Onsager's lower bound for Pd²¹⁺

Pd²¹⁺ (manganese-like palladium) has 25 electrons and a fixed nucleus, with H = Σᵢ(−½∇ᵢ² − 46/rᵢ) + W (continuum, nonrelativistic, atomic units), where W sums 1/rᵢⱼ over 300 pairs. Bound its lowest energy E by replacing W with a one-electron potential.

Bounds are rounded outwards (lower ones down, upper ones up). Gaps and percentages come from the printed numbers.

The Hartree–Fock determinant [Ar] 3d⁷ ⁴F gives E ≤ −4715. Its repulsion, 1125, is a spherical Hartree energy of 1242 less X = 117 for exchange and self-interaction. Dropping W leaves hydrogenic shells with 2, 8 and 15 electrons, so E ≥ −46²(2/2 + 8/8 + 15/18) ≥ −5996.

Smear each electron into a unit cloud ∝ exp(−|x − xᵢ|²/s²). By Newton's theorem two clouds repel by at most 1/rᵢⱼ, and the 25 clouds minus any screening charge σ have positive Coulomb energy, a square that we drop. If σ is a sum of Gaussians with charges q and radii a,

W ≥ Σᵢu(rᵢ) − D,  u(r) = Σq erf(r/√(a² + s²))/r − 1/(√(2π)s),  D = ΣΣqq′/√(π(a² + a′²)).

The electrons are now independent, so E is at least the sum of the 25 lowest levels of −½∇² − 46/r + u, less D. One Gaussian, with q = 22.6, a = 0.19 and s = 0.07, makes u = 22.6 erf(r/√0.041)/r − 1/(0.07√(2π)) and D = 22.6²/(0.19√(2π)) ≤ 1072.45. Sturm counts bound the levels from below, per electron: 1s² −939.18, 2s² −161.52, 2p⁶ −157.12, 3s² −52.70, 3p⁶ −49.42, 3d⁷ −41.67, so E ≥ −3837.73 − 1072.45 ≥ −4911.

Mean radii run from 0.033 to 0.38, so let each electron take, at each r, the allowed s that makes u largest. Each row refits the parameters (the first four rows start from the later ones), and its gap is measured from −4715.

Gaussians in σ | total charge | allowed widths | E ≥ | gap | gap/X | seconds
1 | 22.6 | 0.07 | −4911 | 196 | 1.68 | 0.6
4 | 24.95 | 0.062 | −4883 | 168 | 1.44 | 0.6
3 | 25 | 0.04, 0.11 | −4841 | 126 | 1.08 | 0.6
3 | 25 | 0.031, 0.058, 0.12 | −4832 | 117 | 1.00 | 0.5
1 | 21.7 | all | −4874 | 159 | 1.36 | 0.3
2 | 24.4 | all | −4824 | 109 | 0.932 | 0.5
3 | 24.8 | all | −4822 | 107 | 0.915 | 1
4 | 24.9 | all | −4822 | 107 | 0.915 | 1

Of the first row's gap, more Gaussians alone remove 14%, free widths alone 19%, and both 45%.

With the single width 0.062, (q, a) = (0.85, 0.062), (6.7, 0.1), (8.9, 0.27), (8.5, 0.32) gives D ≤ 1130.54 and, per electron, the lower bounds 1s² −926.57, 2s² −158.62, 2p⁶ −152.41, 3s² −50.45, 3p⁶ −47.26, 3d⁷ −40.37, so E ≥ −3751.89 − 1130.54 ≥ −4883.

The last row's (q, a) = (1.6, 0.032), (5.6, 0.091), (8.8, 0.23), (8.9, 0.37) gives D ≤ 1180.88 (the unrounded sum of self-energies near 31.9, 137, 134, 85.4 and cross terms near 105, 68.4, 43.3, 225, 148, 203). At a few radii, with one term for each Gaussian and the smeared electron's self-energy last, adding the terms as rounded:

r | best s | u(r) | screened charge 46 − ru
0.02 | 0.024 | 42 + 66 + 43 + 27 − 17 = 161 | 42.8
0.05 | 0.032 | 28.2 + 60.1 + 42.1 + 26.9 − 12.5 = 144.8 | 38.8
0.1 | 0.048 | 15.8 + 46.5 + 39.8 + 26.3 − 8.3 = 120.1 | 34.0
0.2 | 0.081 | 8.0 + 27.4 + 33.2 + 24.2 − 4.9 = 87.9 | 28.4
0.5 | 0.19 | 3.20 + 11.19 + 17.29 + 16.21 − 2.10 = 45.79 | 23.1
1 | 0.44 | 1.60 + 5.59 + 8.76 + 8.78 − 0.91 = 23.82 | 22.2

Its lowest levels, beside those of the bare nucleus:

subshell | electrons | −46²/2n² | level ≥ | running sum
1s | 2 | −1058 | −904.00 | −1808.00
2s | 2 | −265 | −155.21 | −2118.42
2p | 6 | −265 | −147.33 | −3002.40
3s | 2 | −118 | −48.13 | −3098.66
3p | 6 | −118 | −44.88 | −3367.94
3d | 7 | −118 | −38.89 | −3640.17

So E ≥ −3640.17 − 1180.88 ≥ −4822, and the gap of 107 is 2.3% of the upper bound's size and 9.5% of the repulsion. Deleting each Gaussian in turn, without refitting, costs 32, 163, 152 and 91.

Evaluating each step in the determinant splits the gap (uncertified):

source | first row | last row
smearing | 98.7 | 47.5
square: clouds about their spherical mean | 67.6 | 57.1
square: that mean minus σ | 23.2 | 0.1
the rest: orbital relaxation, mesh and rounding | 6.5 | 2.3

The hole energy, u minus the potential of σ, stands in for exchange. Per electron:

orbital | ⟨r⟩ | s there | exchange | hole energy | ratio
1s | 0.033 | 0.027 | −15.8 | −23.7 | 1.5
2s | 0.14 | 0.061 | −6.02 | −10.6 | 1.8
2p | 0.12 | 0.055 | −5.92 | −11.8 | 2.0
3s | 0.38 | 0.14 | −2.69 | −4.92 | 1.8
3p | 0.37 | 0.14 | −2.51 | −5.12 | 2.0
3d | 0.33 | 0.12 | −2.46 | −5.30 | 2.2

Summed over the determinant's electrons, hole energies overshoot exchange by 16, 44 and 40 in shells n = 1, 2 and 3. The gap is 2.9 times the 3d orbital's binding energy, 37.3.